A lower bound worked in full for GeBr₂ with Ge–Br1 at 4 Å, (4e, 4o)

The model geometry is C2v, with these bond lengths in Å: each Ge–Br 2.35. Angle: Br1–Ge–Br2 101°. From there Ge–Br1 is set to 4 Å, the pieces moving rigidly. H is the Coulomb Hamiltonian of 4 electrons in the 4 natural orbitals of a ¹A′ CASSCF/def2-SVP solution, with 49 inner orbitals (35 a′, 14 a″) kept full.

Orbitals (Cs labels; main atomic weights):
1 (a′): on Ge; Ge 4s 85%, Ge 4p 12%
2 (a′): σ(Ge–Br1); Br1 4p 62%, Ge 4p 36%
3 (a′): σ*(Ge–Br1); Ge 4p 59%, Br1 4p 37%
4 (a″): Ge 4pπ

With E_pq = Σ_σ a†_pσ a_qσ, and leaving out the constant energy of the nuclei and inner orbitals, H = Σ h_pq E_pq + ½ Σ (pq|rs)(E_pq E_rs − δ_qr E_ps). The integrals below, rounded to whole millihartrees (mEh), define this finite model, whose lower bounds say nothing about the continuum. Those not related to them by permutation symmetry are zero.
h₁₁ = −1380, h₂₂ = −1003, h₃₃ = −983, h₄₄ = −1061, h₁₂ = 1, h₁₃ = 33, h₂₃ = 62
(11|11) = 416, (22|22) = 294, (33|33) = 275, (44|44) = 436, (11|22) = 218, (11|33) = 266, (11|44) = 408, (22|33) = 272, (22|44) = 208, (33|44) = 255
(12|12) = 29, (13|13) = 42, (14|14) = 98, (23|23) = 122, (24|24) = 8, (34|34) = 12
(11|12) = −18, (11|13) = −9, (11|23) = −99, (12|13) = −32, (12|22) = 16, (12|23) = 20, (12|33) = 8, (12|44) = −24, (13|22) = −7, (13|23) = 2, (13|33) = −10, (13|44) = −2, (14|24) = −12, (14|34) = 3, (22|23) = 59, (23|33) = 10, (23|44) = −96, (24|34) = −9

Enclose its lowest singlet energy E by a trial state and a certificate short enough to check.

Energy bounds are rounded outwards (lower ones down, upper ones up), and floors on eigenvalues and the certificate's constant are rounded down. Gaps come from the printed energies.

The determinant Φ with occupations |2200⟩ has E₀ = 2h₁₁ + 2h₂₂ + (11|11) + (22|22) + 4(11|22) − 2(12|12) = −3242. These orthogonal functions have its spin:
E₃₂²Φ/2, with coupling to Φ (23|23) = 122, lies −2h₂₂ + 2h₃₃ − (22|22) + (33|33) − 4(11|22) + 4(11|33) + 2(12|12) − 2(13|13) = 187 above it
E₄₁²Φ/2, with coupling to Φ (14|14) = 98, lies −2h₁₁ + 2h₄₄ − (11|11) + (44|44) − 4(11|22) + 4(22|44) + 2(12|12) − 2(24|24) = 660 above it
E₃₁²E₄₂²Φ/4, with coupling to Φ 0
On Φ and these, H − E₀ has the lower triangle [0; 122, 187; 98, 0, 660; 0, 98, 122, 861]. The coefficients 1, −0.49, −0.15, 0.07 give E ≤ −3242 − 94.2772/1.2675 ≤ −3316.38. Full CI, which is numerically exact, gives E ≤ −3317.827, so the correlation energy E₀ − E is 75.827 mEh.

On 4 electrons, H is a sum over pairs of K = (h + h′)/3 + v, where h and h′ act on the pair's two electrons and v is their repulsion. A singlet has on average 3 singlet and 3 triplet pairs. Each costs at least K's lowest eigenvalue for its spin (the D condition). The normalized pair 11 has 2×(−1380)/3 + 416 = −504.0, and 12 has (−1380 − 1003)/3 + 218 ± 29. Here are K's blocks, as rounded lower triangles, each with a floor on its eigenvalues that was proved by exact elimination.
Singlet 11, 12, 13, 22, 23, 33, 44: [−504.0; −25.0, −547.3; 2.8, −110.3, −479.7; 29.0, 23.1, 28.3, −374.7; −45.3, 24.0, 10.3, 112.7, −268.0; 42.0, 2.8, 1.4, 122.0, 43.4, −380.3; 98.0, −17.0, 4.2, 8.0, −12.7, 12.0, −271.3] ≥ −637.9
Singlet 14, 24, 34: [−307.7; −35.7, −472.0; 12.0, −84.3, −414.3] ≥ −534.5
Triplet 12, 13, 23: [−605.3; −46.3, −563.7; 16.0, 6.3, −512.0] ≥ −637.6
Triplet 14, 24, 34: [−503.7; −11.7, −488.0; 6.0, −66.3, −438.3] ≥ −535.3
So E ≥ −3×637.9 − 3×637.6 = −3826.5, a gap of 671% of the correlation energy.

Holes give the Q condition. The full shell has the Fock elements F₁₁ = −1380 + 416 + 2×218 − 29 + 2×266 − 42 + 2×408 − 98 = 651, F₂₂ = −1003 + 294 + 2×218 − 29 + 2×272 − 122 + 2×208 − 8 = 528, F₃₃ = −983 + 275 + 2×266 − 42 + 2×272 − 122 + 2×255 − 12 = 702, F₄₄ = −1061 + 436 + 2×408 − 98 + 2×208 − 8 + 2×255 − 12 = 999, F₁₂ = −23, F₁₃ = −27 and F₂₃ = −218, and the energy tr(h + F) = −1547. Its 4 holes have −F for h and the same repulsion, and form 3 singlet and 3 triplet pairs.
Singlet 11, 12, 13, 22, 23, 33, 44: [−18.0; −14.6, −146.0; 0, −58.3, −143.0; 29.0, 33.5, 28.3, −58.0; −45.3, 22.0, 17.7, 186.2, −16.0; 42.0, 2.8, −1.4, 122.0, 116.9, −193.0; 98.0, −17.0, 4.2, 8.0, −12.7, 12.0, −230.0] ≥ −276.9
Singlet 14, 24, 34: [−44.0; −28.3, −293.0; 10.0, −32.3, −300.0] ≥ −329.6
Triplet 12, 13, 23: [−204.0; 5.7, −227.0; 18.0, 13.7, −260.0] ≥ −268.6
Triplet 14, 24, 34: [−240.0; −4.3, −309.0; 4.0, −14.3, −324.0] ≥ −332.7
So E ≥ −1547 − 3×329.6 − 3×332.7 = −3533.9, a gap of 285%.

Subtracting squares first does better. Let γ_pq = ⟨E_pq⟩ and Γ_pq,rs = Σ_στ ⟨a†_pσ a†_qτ a_sτ a_rσ⟩ = Γ_qp,sr = Γ_rs,pq in a real state, so that ⟨H⟩ = Σ h_pq γ_pq + ½ Σ (pr|qs) Γ_pq,rs. ‖B‖² is ⟨B†B⟩ summed over any spin components, P†_pq = a†_p↑a†_q↓ + a†_q↑a†_p↓ (one term if p = q), and σ_pq = a†_p σ a_q with Pauli's matrices.
s₁ = ‖P†₂₂ + 0.76P†₂₃ + 0.47P†₃₃ + 0.04P†₁₂‖² = 2.3793 − 0.0016γ₁₁ − 1.5792γ₂₂ − 0.7985γ₃₃ − 0.08γ₁₂ − 0.0608γ₁₃ − 2.2344γ₂₃ + 0.0016Γ₁₂,₁₂ + 0.0016Γ₁₂,₂₁ + 0.5Γ₂₂,₂₂ + 0.5776Γ₂₃,₂₃ + 0.5776Γ₂₃,₃₂ + 0.11045Γ₃₃,₃₃ + 0.08Γ₁₂,₂₂ + 0.0608Γ₁₂,₂₃ + 0.0608Γ₁₂,₃₂ + 0.0376Γ₁₂,₃₃ + 1.52Γ₂₂,₂₃ + 0.47Γ₂₂,₃₃ + 0.7144Γ₂₃,₃₃
s₂ = ‖P†₁₄‖² = 2 − γ₁₁ − γ₄₄ + Γ₁₄,₁₄ + Γ₁₄,₄₁
s₃ = ‖P†₂₂ + 0.83P†₁₁ + 0.59P†₃₃ + 0.4P†₁₃‖² = 2.357 − 0.8489γ₁₁ − γ₂₂ − 0.5081γ₃₃ − 1.136γ₁₃ + 0.34445Γ₁₁,₁₁ + 0.16Γ₁₃,₁₃ + 0.16Γ₁₃,₃₁ + 0.5Γ₂₂,₂₂ + 0.17405Γ₃₃,₃₃ + 0.664Γ₁₁,₁₃ + 0.83Γ₁₁,₂₂ + 0.4897Γ₁₁,₃₃ + 0.8Γ₁₃,₂₂ + 0.472Γ₁₃,₃₃ + 0.59Γ₂₂,₃₃
s₄ = ‖E₁₃ − 0.65E₁₂ + 0.17E₃₁‖² = 0.0289γ₁₁ + 0.4225γ₂₂ + γ₃₃ − 1.3γ₂₃ + 0.4225Γ₁₂,₂₁ + 1.0289Γ₁₃,₃₁ − 0.221Γ₁₁,₂₃ + 0.34Γ₁₁,₃₃ − 1.3Γ₁₂,₃₁
s₅ = ‖E₁₂ + 0.63E₁₃ + 0.1E₃₁‖² = 0.01γ₁₁ + γ₂₂ + 0.3969γ₃₃ + 1.26γ₂₃ + Γ₁₂,₂₁ + 0.4069Γ₁₃,₃₁ + 0.2Γ₁₁,₂₃ + 0.126Γ₁₁,₃₃ + 1.26Γ₁₂,₃₁
s₆ = ‖σ₁₂ + 0.88σ₁₃ + 0.17σ₂₁ − 0.16σ₂₂‖² = 0.0867γ₁₁ + 3.0768γ₂₂ + 2.3232γ₃₃ − 0.1632γ₁₂ + 5.28γ₂₃ − 2.0578Γ₁₂,₁₂ − 1.0289Γ₁₂,₂₁ − 1.5488Γ₁₃,₁₃ − 0.7744Γ₁₃,₃₁ − 0.0768Γ₂₂,₂₂ − 1.02Γ₁₁,₂₂ − 0.8976Γ₁₁,₂₃ − 3.52Γ₁₂,₁₃ + 1.1232Γ₁₂,₂₂ + 0.5632Γ₁₂,₂₃ − 1.76Γ₁₂,₃₁ + 0.2816Γ₁₂,₃₂
s₇ = ‖σ₁₁‖² = 3γ₁₁ − 3Γ₁₁,₁₁
s₈ = ‖P†₁₁ + 0.21P†₄₄ − 0.11P†₂₃ − 0.09P†₁₂‖² = 1.0845 − 1.0081γ₁₁ − 0.0202γ₂₂ − 0.0121γ₃₃ − 0.0441γ₄₄ + 0.18γ₁₂ − 0.0198γ₁₃ + 0.5Γ₁₁,₁₁ + 0.0081Γ₁₂,₁₂ + 0.0081Γ₁₂,₂₁ + 0.0121Γ₂₃,₂₃ + 0.0121Γ₂₃,₃₂ + 0.02205Γ₄₄,₄₄ − 0.18Γ₁₁,₁₂ − 0.22Γ₁₁,₂₃ + 0.21Γ₁₁,₄₄ + 0.0198Γ₁₂,₂₃ + 0.0198Γ₁₂,₃₂ − 0.0378Γ₁₂,₄₄ − 0.0462Γ₂₃,₄₄
s₉ = ‖P†₁₂ + 0.59P†₂₃ + 0.16P†₁₁ − 0.03P†₄₄‖² = 2.7227 − 1.0256γ₁₁ − 1.3481γ₂₂ − 0.3481γ₃₃ − 0.0009γ₄₄ − 0.32γ₁₂ − 1.18γ₁₃ + 0.0128Γ₁₁,₁₁ + Γ₁₂,₁₂ + Γ₁₂,₂₁ + 0.3481Γ₂₃,₂₃ + 0.3481Γ₂₃,₃₂ + 0.00045Γ₄₄,₄₄ + 0.32Γ₁₁,₁₂ + 0.1888Γ₁₁,₂₃ − 0.0048Γ₁₁,₄₄ + 1.18Γ₁₂,₂₃ + 1.18Γ₁₂,₃₂ − 0.06Γ₁₂,₄₄ − 0.0354Γ₂₃,₄₄
s₁₀ = ‖E₁₄ − 0.25E₃₄ + 0.2E₄₁‖² = 0.04γ₁₁ + 1.0625γ₄₄ + 1.04Γ₁₄,₄₁ + 0.0625Γ₃₄,₄₃ + 0.4Γ₁₁,₄₄ − 0.1Γ₁₃,₄₄ − 0.5Γ₁₄,₄₃

In ⟨H⟩ − 164s₁ − 32.9s₂ − 44s₃ − 38s₄ − 4.1s₅ − 11s₆ − 40.8s₇ − 254s₈ − 16s₉ − 38s₁₀, these coefficients change:
constant: −2.3793×164 − 2×32.9 − 2.357×44 − 1.0845×254 − 2.7227×16 ≥ −878.74
γ₁₁: −1380 + 0.0016×164 + 32.9 + 0.8489×44 − 0.0289×38 − 0.01×4.1 − 0.0867×11 − 3×40.8 + 1.0081×254 + 1.0256×16 − 0.04×38 ≈ −1163.03
γ₂₂: −1003 + 1.5792×164 + 44 − 0.4225×38 − 4.1 − 3.0768×11 + 0.0202×254 + 1.3481×16 ≈ −727.31
γ₃₃: −983 + 0.7985×164 + 0.5081×44 − 38 − 0.3969×4.1 − 2.3232×11 + 0.0121×254 + 0.3481×16 ≈ −886.23
γ₄₄: −1061 + 32.9 + 0.0441×254 + 0.0009×16 − 1.0625×38 ≈ −1057.26
γ₁₂: 2 + 0.08×164 + 0.1632×11 − 0.18×254 + 0.32×16 ≈ −23.68
γ₁₃: 66 + 0.0608×164 + 1.136×44 + 0.0198×254 + 1.18×16 ≈ 149.86
γ₂₃: 124 + 2.2344×164 + 1.3×38 − 1.26×4.1 − 5.28×11 ≈ 476.6
Γ₁₁,₁₁: 208 − 0.34445×44 + 3×40.8 − 0.5×254 − 0.0128×16 ≈ 188.04
Γ₁₂,₁₂: 218 − 0.0016×164 + 2.0578×11 − 0.0081×254 − 16 ≈ 222.32
Γ₁₂,₂₁: 29 − 0.0016×164 − 0.4225×38 − 4.1 + 1.0289×11 − 0.0081×254 − 16 ≈ 1.84
Γ₁₃,₁₃: 266 − 0.16×44 + 1.5488×11 ≈ 276
Γ₁₃,₃₁: 42 − 0.16×44 − 1.0289×38 − 0.4069×4.1 + 0.7744×11 ≈ 2.71
Γ₁₄,₁₄: 408 − 32.9 = 375.1
Γ₁₄,₄₁: 98 − 32.9 − 1.04×38 = 25.58
Γ₂₂,₂₂: 147 − 0.5×164 − 0.5×44 + 0.0768×11 ≈ 43.84
Γ₂₃,₂₃: 272 − 0.5776×164 − 0.0121×254 − 0.3481×16 ≈ 168.63
Γ₂₃,₃₂: 122 − 0.5776×164 − 0.0121×254 − 0.3481×16 ≈ 18.63
Γ₃₃,₃₃: 137.5 − 0.11045×164 − 0.17405×44 ≈ 111.73
Γ₃₄,₄₃: 12 − 0.0625×38 ≈ 9.63
Γ₄₄,₄₄: 218 − 0.02205×254 − 0.00045×16 ≈ 212.39
Γ₁₁,₁₂: −36 + 0.18×254 − 0.32×16 = 4.6
Γ₁₁,₁₃: −18 − 0.664×44 ≈ −47.22
Γ₁₁,₂₂: 29 − 0.83×44 + 1.02×11 = 3.7
Γ₁₁,₂₃: −64 + 0.221×38 − 0.2×4.1 + 0.8976×11 + 0.22×254 − 0.1888×16 ≈ 6.31
Γ₁₁,₃₃: 42 − 0.4897×44 − 0.34×38 − 0.126×4.1 ≈ 7.02
Γ₁₁,₄₄: 98 − 0.21×254 + 0.0048×16 − 0.4×38 ≈ 29.54
Γ₁₂,₁₃: −198 + 3.52×11 = −159.28
Γ₁₂,₂₂: 32 − 0.08×164 − 1.1232×11 ≈ 6.52
Γ₁₂,₂₃: 40 − 0.0608×164 − 0.5632×11 − 0.0198×254 − 1.18×16 ≈ −0.08
Γ₁₂,₃₁: −64 + 1.3×38 − 1.26×4.1 + 1.76×11 ≈ −0.41
Γ₁₂,₃₂: −14 − 0.0608×164 − 0.2816×11 − 0.0198×254 − 1.18×16 ≈ −50.98
Γ₁₂,₃₃: 4 − 0.0376×164 ≈ −2.17
Γ₁₂,₄₄: −24 + 0.0378×254 + 0.06×16 ≈ −13.44
Γ₁₃,₂₂: 40 − 0.8×44 = 4.8
Γ₁₃,₃₃: −20 − 0.472×44 ≈ −40.77
Γ₁₃,₄₄: 6 + 0.1×38 = 9.8
Γ₁₄,₄₃: 6 + 0.5×38 = 25
Γ₂₂,₂₃: 118 − 1.52×164 = −131.28
Γ₂₂,₃₃: 122 − 0.47×164 − 0.59×44 = 18.96
Γ₂₃,₃₃: 20 − 0.7144×164 ≈ −97.16
Γ₂₃,₄₄: −18 + 0.0462×254 + 0.0354×16 ≈ −5.7
Sharing each, unrounded, among its equal moments gives new integrals, and a new K.
Singlet 11, 12, 13, 22, 23, 33, 44: [−399.28; −2.33, −405.96; 1.94, −0.41, −404.38; 3.70, −0.97, 3.39, −397.18; 4.46, −0.55, 6.05, 19.51, −350.59; 7.02, −1.53, 6.50, 18.96, 43.63, −367.36; 29.54, −9.50, 6.93, 8.00, −4.03, 12.00, −280.06] ≥ −406.79
Singlet 14, 24, 34: [−339.42; −39.95, −378.86; 35.48, −25.57, −383.20] ≥ −406.77
Triplet 12, 13, 23: [−409.64; 0.00, −409.80; 0.47, 2.05, −387.85] ≥ −410.00
Triplet 14, 24, 34: [−390.58; −15.95, −394.86; 10.48, −7.57, −402.45] ≥ −409.53
So E ≥ −878.74 − 3×406.79 − 3×410.00 = −3329.11, a gap of 15%, and with the short trial state −3329.11 ≤ E ≤ −3316.38.

What each square buys, with the weights optimized afresh each time:
square | E ≥ with those up to it | E ≥ with all but it
s₁ | −3608 | −3577
s₂ | −3552 | −3341.7
s₃ | −3511.2 | −3394.8
s₄ | −3483.7 | −3381.7
s₅ | −3462.0 | −3331.4
s₆ | −3439.0 | −3377.5
s₇ | −3393.0 | −3438.9
s₈ | −3361.1 | −3387.9
s₉ | −3347.4 | −3356.4
s₁₀ | −3328.4 | −3347.4

A semidefinite program over all squares of aa, a†a† and a†a (DQG) certifies −3318.478 (a gap of 0.86%, in 0.06 s). Adding T1 and T2′, the sums of two squares of cubic operators whose three-electron terms cancel, gives −3317.828 (exact but for rounding).